Handy–Bessis bounds for the double well 0.5x¹² + 5x⁶ − 10x²

A particle on the whole line has H = ½p² + V, with V = 0.5x¹² + 5x⁶ − 10x² and ħ = m = 1. V has local minima of −5.31 at x ≈ ±0.883; a local maximum of 0 at x = 0. Bound the lowest level, E₀.

Bounds, including derived ones, are rounded outwards (lower ones down, upper ones up). Widths come from the printed numbers.

The lowest state has no node, so μₜ = ∫xᵗψ dx are the moments of a positive measure. For a test function h, (H − E)h = R with
  R = −0.5h″ + (0.5x¹² + 5x⁶ − 10x² − E)h.
At E = E₀, ∫Rψ dx = 0. Taking h = xᵗ for even t gives
  0.5μₜ₊₁₂ + 5μₜ₊₆ − 10μₜ₊₂ − Eμₜ − 0.5t(t − 1)μₜ₋₂ = 0
With μ₀ = 1, in terms of E, μ₂, μ₄, μ₆, μ₈ and μ₁₀,
  μ₁₂ = 2E + 20μ₂ − 10μ₆
  μ₁₄ = 2 + 2Eμ₂ + 20μ₄ − 10μ₈
  μ₁₆ = 12μ₂ + 2Eμ₄ + 20μ₆ − 10μ₁₀
  μ₁₈ = −20E − 200μ₂ + 30μ₄ + 100μ₆ + 2Eμ₆ + 20μ₈
  μ₂₀ = −20 − 20Eμ₂ − 200μ₄ + 56μ₆ + 100μ₈ + 2Eμ₈ + 20μ₁₀

Their Hankel matrix must be positive. For instance,
  μ₈μ₁₂ − μ₁₀² = 2Eμ₈ − μ₁₀² + 20μ₂μ₈ − 10μ₆μ₈ ≥ 0
  μ₁₀μ₁₄ − μ₁₂² = −4E² + 2μ₁₀ − 80Eμ₂ + 40Eμ₆ + 2Eμ₁₀μ₂ + 20μ₁₀μ₄ − 10μ₁₀μ₈ − 400μ₂² + 400μ₂μ₆ − 100μ₆² ≥ 0
Where that fails, some h has R > 0, which the integral above forbids at E₀. At E = −2.7,
  h = x⁶ − 4x⁴ + 3.5x² + 1.4
  h″ = 30x⁴ − 48x² + 7
  R = 0.5x¹⁸ − 2x¹⁶ + 1.75x¹⁴ + 5.7x¹² − 20x¹⁰ + 7.5x⁸ + 49.7x⁶ − 60.8x⁴ + 19.45x² + 0.28
R is positive, with minimum 0.28 at x = 0. As h > 0 too, the local energy E + R/h exceeds E, and E₀ > −2.7 (Barta).
At E = −0.6,
  h = x⁸ − 7x⁶ + 15x⁴ − 6x² − 7
  h″ = 56x⁶ − 210x⁴ + 180x² − 12
  R = 0.5x²⁰ − 3.5x¹⁸ + 7.5x¹⁶ + 2x¹⁴ − 38.5x¹² + 65x¹⁰ + 40.6x⁸ − 217.2x⁶ + 174x⁴ − 23.6x² + 1.8
R is positive, with minimum 0.92 at x ≈ ±0.282. Here h changes sign at x ≈ ±1.29. Kept only where h < 0, so that hR < 0, the test function is a trial state of energy below E, so E₀ < −0.6.
The table has the best bounds found as more moments are used, each with an exactly checked h. Diagonalization guides the search for E. The interval's width is relative to the first excitation energy, E₁ − E₀ ≈ 0.821.

moments up to | largest parity block | E₀ | width | seconds
x¹² | 4 | ≥ −5.34 | — | 0.04
x¹⁴ | 4 | ≥ −5.34 | — | 0.04
x¹⁶ | 5 | ≥ −5.02 | — | 0.04
x²⁰ | 6 | [−2.37, −0.92] | 1.8 | 0.06
x²⁴ | 7 | [−1.76, −1.48] | 0.34 | 0.06
x²⁸ | 8 | [−1.708, −1.6654] | 0.052 | 0.08
x³² | 9 | [−1.67051, −1.6663] | 0.0051 | 0.1
x⁴⁰ | 11 | [−1.670294, −1.670222] | 8.8×10⁻⁵ | 0.2

Any positive factor may multiply both the measure and the test function, which changes the recursion. With moments up to x²⁸, and factors scaled to the diagonalized state's size:

factor | E₀ | width
exp(−0.2x²) | [−1.690, −1.659] | 0.038
exp(−0.6x²) | [−1.680, −1.645] | 0.043
exp(−1.5x²) | [−1.685, −1.659] | 0.032
exp(−0.2x⁴) | [−1.6720, −1.664] | 0.0097
exp(−0.4x⁴) | [−1.6722, −1.6686] | 0.0044
exp(−x⁴) | [−1.67051, −1.6685] | 0.0024

With the factor exp(−x⁴),
  R = −0.5h″ + 4x³h′ + (0.5x¹² − 3x⁶ − 4x² − E)h
  0.5μₜ₊₁₂ − 3μₜ₊₆ + 4(t − 1)μₜ₊₂ − Eμₜ − 0.5t(t − 1)μₜ₋₂ = 0
At E = −1.73,
  h = x¹⁰ − 10x⁸ + 30x⁶ − 11x⁴ + 120x² + 70
  h′ = 10x⁹ − 80x⁷ + 180x⁵ − 44x³ + 240x
  h″ = 90x⁸ − 560x⁶ + 900x⁴ − 132x² + 240
  R = 0.5x²² − 5x²⁰ + 15x¹⁸ − 8.5x¹⁶ + 90x¹⁴ − 19x¹² − 245.27x¹⁰ + 177.7x⁸ − 10.1x⁶ + 10.97x⁴ − 6.4x² + 1.1
R is positive, with minimum 0.38 at x ≈ ±0.437. Also h > 0, so E₀ > −1.73.
At E = −1.6,
  h = x⁸ − 2.3x⁶ + 1.3x⁴ − 5.4x² − 3.2
  h′ = 8x⁷ − 13.8x⁵ + 5.2x³ − 10.8x
  h″ = 56x⁶ − 69x⁴ + 15.6x² − 10.8
  R = 0.5x²⁰ − 1.15x¹⁸ + 0.65x¹⁶ − 5.7x¹⁴ + 5.3x¹² + 24.1x¹⁰ − 28.2x⁸ − 6.48x⁶ + 14.98x⁴ − 3.64x² + 0.28
R is positive, with minimum 0.037 at x ≈ ±0.380. Here h changes sign at x ≈ ±1.65, so E₀ < −1.6.

moments up to | E₀ with this factor | width | seconds
x¹² | ≥ −10.46 | — | 0.04
x¹⁴ | [−2.23, 0.33] | 3.1 | 0.05
x¹⁶ | [−1.83, −1.01] | 1.0 | 0.04
x²⁰ | [−1.78, −1.621] | 0.19 | 0.05
x²⁴ | [−1.685, −1.6666] | 0.022 | 0.06
x²⁸ | [−1.67051, −1.6685] | 0.0024 | 0.07
x³² | [−1.67040, −1.67015] | 3.0×10⁻⁴ | 0.08
x⁴⁰ | [−1.67025469, −1.6702509] | 4.6×10⁻⁶ | 0.1

E₀ is concave in the coefficient of x⁶ in V, with slope ⟨x⁶⟩. The same method gives E₀ ≥ −1.698009 at 4.9 and E₀ ≥ −1.6431396 at 5.1. The chords to E₀ ≤ −1.6702509 at 5 put ⟨x⁶⟩ in [0.2711, 0.2776], and diagonalization gives 0.2743.

Let E* be the lowest level for odd states. With test functions x exp(−x⁴) h,
  R = −0.5h″ + (4x³ − x⁻¹)h′ + (0.5x¹² − 3x⁶ − E)h
  0.5μₜ₊₁₂ − 3μₜ₊₆ + 4tμₜ₊₂ − Eμₜ − 0.5t(t + 1)μₜ₋₂ = 0
  μ₁₂ = 2E + 6μ₆
  μ₁₄ = 6 + 2Eμ₂ − 16μ₄ + 6μ₈
  μ₁₆ = 20μ₂ + 2Eμ₄ − 32μ₆ + 6μ₁₀
At E = −1,
  h = x⁴ + 2x² + 7.4
  h′ = 4x³ + 4x
  h″ = 12x² + 4
  R = 0.5x¹⁶ + x¹⁴ + 3.7x¹² − 3x¹⁰ − 6x⁸ − 6.2x⁶ + 17x⁴ − 8x² + 1.4
R is positive, with minimum 0.31 at x ≈ ±0.559. Also h > 0, so E* > −1.
At E = −0.82,
  h = x⁸ − 2x⁶ + 0.6x⁴ − 2.8x² − 9
  h′ = 8x⁷ − 12x⁵ + 2.4x³ − 5.6x
  h″ = 56x⁶ − 60x⁴ + 7.2x² − 5.6
  R = 0.5x²⁰ − x¹⁸ + 0.3x¹⁶ − 4.4x¹⁴ + 1.5x¹² + 30.2x¹⁰ − 38.78x⁸ − 1.04x⁶ + 20.092x⁴ − 8.296x² + 1.02
R is positive, with minimum 0.058 at x ≈ ±0.967. Here h changes sign at x ≈ ±1.63, so E* < −0.82.
Moments up to x⁴⁰ put E* in [−0.8488746, −0.8488711], and E* − E₀ in [0.82137630, 0.82138359].